A massless particle in a sum of two powers in two dimensions: local-energy bounds for a nonlocal operator

In the continuum in two dimensions (ħ = c = 1), H = |p| + V(r), where |p| = √(−∇²) and V = r² + 0.2√r. Bound the lowest level E for m = 0, |m| = 1 and |m| = 3. Gaps are relative to the kinetic energy.

Bounds are rounded outwards (lower ones down, upper ones up). Gaps come from the printed numbers.

Dividing out r^|m| turns each sector into the radial problem in D = 2 + 2|m| dimensions. The kernel of |p| is negative off the diagonal, so Barta's inequality survives: E ≥ inf L, with L = V + (|p|ψ)/ψ, for any positive ψ. Take ψ = z^h Q(z), with z = a²/(a² + r²), h = (D + 1)/2 and a polynomial Q. Since z^h is the Poisson kernel, |p| acts on it by a derivative in a, and further derivatives give |p|z^(h+j) = z^h Tⱼ(z)/a, with T₀ = 2hz − 1 and Tⱼ₊₁ = Tⱼ + [Tⱼ/2 − (1 − z)(hTⱼ + zTⱼ′)]/(h + j). For each number of terms, a is chosen anew and linear programs choose Q, which is rounded to integers, and interval arithmetic proves each infimum. The tables show L at a few radii, the Ritz upper bound from the same functions, and the gap between the two bounds.

For m = 0, D = 2, and the recursion starts with T₀ = −1 + 3z, T₁ = −1/3 − 2z + 5z², T₂ = −1/5 − 3z/5 − 3z² + 7z³ and T₃ = −1/7 − 12z/35 − 6z²/7 − 4z³ + 9z⁴.
- a = 1.2 and Q = 1 give L = V + (−5 + 15z)/6 ≥ 1.66, tightest at r ≈ 0 and 0.60. This ψ has ⟨|p|⟩ = 5/6 and ⟨V⟩ ≈ 1.6225.
- a = 1.5 and Q = 1 + 2969z give L = V + (−5944 − 35610z + 89070z²)/(9Q) ≥ 1.77, tightest at r = 0.
- a = 2 and Q = 5 − 22z + 30z² give L = V + (−11 + 123z − 600z² + 630z³)/(6Q) ≥ 1.82, tightest at r ≈ 0 and 1.6.
- a = 1 and Q = 1 + 10060z − 12595z² + 4861z³ give L = V + (−160625 − 1493796z + 8811435z² − 11298945z³ + 4593645z⁴)/(105Q) ≥ 1.848, tightest at r ≈ 0, 0.40 and 0.95.
- a = 1.5 and Q = 4 − 34z + 128z² + 415z³ − 730z⁴ + 316z⁵ give L ≥ 1.877, tightest at r ≈ 0.63.
terms | L(0.12) | L(0.4) | L(0.8) | L(1.5) | L(4) | lower | upper | gap | lower bound's time
1 | 1.73 | 1.70 | 1.72 | 2.64 | 15.77 | 1.66 | 2.456 | 67% | 3 ms
2 | 1.84 | 1.83 | 1.80 | 2.38 | 13.68 | 1.77 | 1.915 | 12% | 80 ms
3 | 1.886 | 1.907 | 1.874 | 1.825 | 15.90 | 1.82 | 1.9007 | 6.8% | 0.1 s
4 | 1.893 | 1.849 | 1.856 | 2.150 | 12.59 | 1.848 | 1.8972 | 4.2% | 0.1 s
6 | 1.934 | 1.896 | 1.882 | 1.885 | 5.998 | 1.877 | 1.8932 | 1.4% | 0.2 s
With up to eight terms Ritz reaches 1.8932, which leaves a gap of 1.4% of the kinetic energy, itself about 1.18.

For |m| = 1, D = 4, and the recursion starts with T₀ = −1 + 5z, T₁ = −1/5 − 2z + 7z², T₂ = −3/35 − 3z/7 − 3z² + 9z³ and T₃ = −1/21 − 4z/21 − 2z²/3 − 4z³ + 11z⁴.
- a = 1.2 and Q = 1 give L = V + (−5 + 25z)/6 ≥ 2.82, tightest at r ≈ 0.97. This ψ has ⟨|p|⟩ = 5/3 and ⟨V⟩ ≈ 1.6396.
- a = 1.5 and Q = 1 + 3416z give L = V + (−6842 − 68270z + 239120z²)/(15Q) ≥ 2.9, tightest at r ≈ 1.0.
- a = 2 and Q = 10 − 54z + 83z² give L = V + (−221 + 4285z − 21945z² + 26145z³)/(70Q) ≥ 3.026, tightest at r ≈ 0 and 1.1.
- a = 1.5 and Q = 97 − 988z + 3614z² − 4100z³ + 1797z⁴ − 196z⁵ give L ≥ 3.0525, tightest at r ≈ 0.70 and 1.3.
- With four terms the search removed under 15% of the error, so no bound is listed.
terms | L(0.15) | L(0.5) | L(1) | L(2) | L(5) | lower | upper | gap | lower bound's time
1 | 3.37 | 3.11 | 2.83 | 4.55 | 24.84 | 2.82 | 3.307 | 25% | 3 ms
2 | 3.25 | 3.11 | 2.90 | 4.26 | 22.89 | 2.9 | 3.075 | 9.0% | 70 ms
3 | 3.096 | 3.087 | 3.028 | 3.153 | 25.52 | 3.026 | 3.0660 | 2.1% | 0.1 s
6 | 3.1098 | 3.0618 | 3.0548 | 3.0801 | 25.08 | 3.0525 | 3.05890 | 0.33% | 0.2 s
With up to eight terms Ritz reaches 3.05882, which leaves a gap of 0.32% of the kinetic energy, itself about 1.95.

For |m| = 3, D = 8, and the recursion starts with T₀ = −1 + 9z, T₁ = −1/9 − 2z + 11z², T₂ = −1/33 − 3z/11 − 3z² + 13z³ and T₃ = −5/429 − 12z/143 − 6z²/13 − 4z³ + 15z⁴.
- a = 1.5 and Q = 1 give L = V + (−2 + 18z)/3 ≥ 4.64, tightest at r ≈ 1.2. This ψ has ⟨|p|⟩ = 8/3 and ⟨V⟩ ≈ 2.4838.
- a = 2 and Q = 1 − 7z + 13z² give L = V + (−61 + 1926z − 11484z² + 16731z³)/(198Q) ≥ 4.803, tightest at r ≈ 1.3.
- a = 2 and Q = 27 − 155z + 273z² − 106z³ give L = V + (−21641 + 627336z − 3185424z² + 5113251z³ − 2046330z⁴)/(2574Q) ≥ 4.851, tightest at r ≈ 0 and 1.3.
- a = 1.5 and Q = 114 − 1362z + 5810z² − 9648z³ + 7160z⁴ − 2004z⁵ give L ≥ 4.868, tightest at r ≈ 0.90 and 1.5.
- With two terms the search removed under 15% of the error, so no bound is listed.
terms | L(0.25) | L(0.8) | L(1.5) | L(3) | L(8) | lower | upper | gap | lower bound's time
1 | 5.33 | 4.82 | 4.83 | 9.88 | 64.10 | 4.64 | 5.151 | 16% | 3 ms
3 | 5.184 | 4.949 | 4.832 | 4.866 | 64.69 | 4.803 | 4.8787 | 2.4% | 0.1 s
4 | 4.938 | 4.896 | 4.865 | 9.425 | 64.67 | 4.851 | 4.8787 | 0.88% | 0.2 s
6 | 4.984 | 4.8718 | 4.8683 | 6.582 | 64.61 | 4.868 | 4.87519 | 0.23% | 0.3 s
With up to eight terms Ritz reaches 4.87487, which leaves a gap of 0.22% of the kinetic energy, itself about 3.14.

The step from m = 0 to |m| = 1 is between 1.159 and 1.182.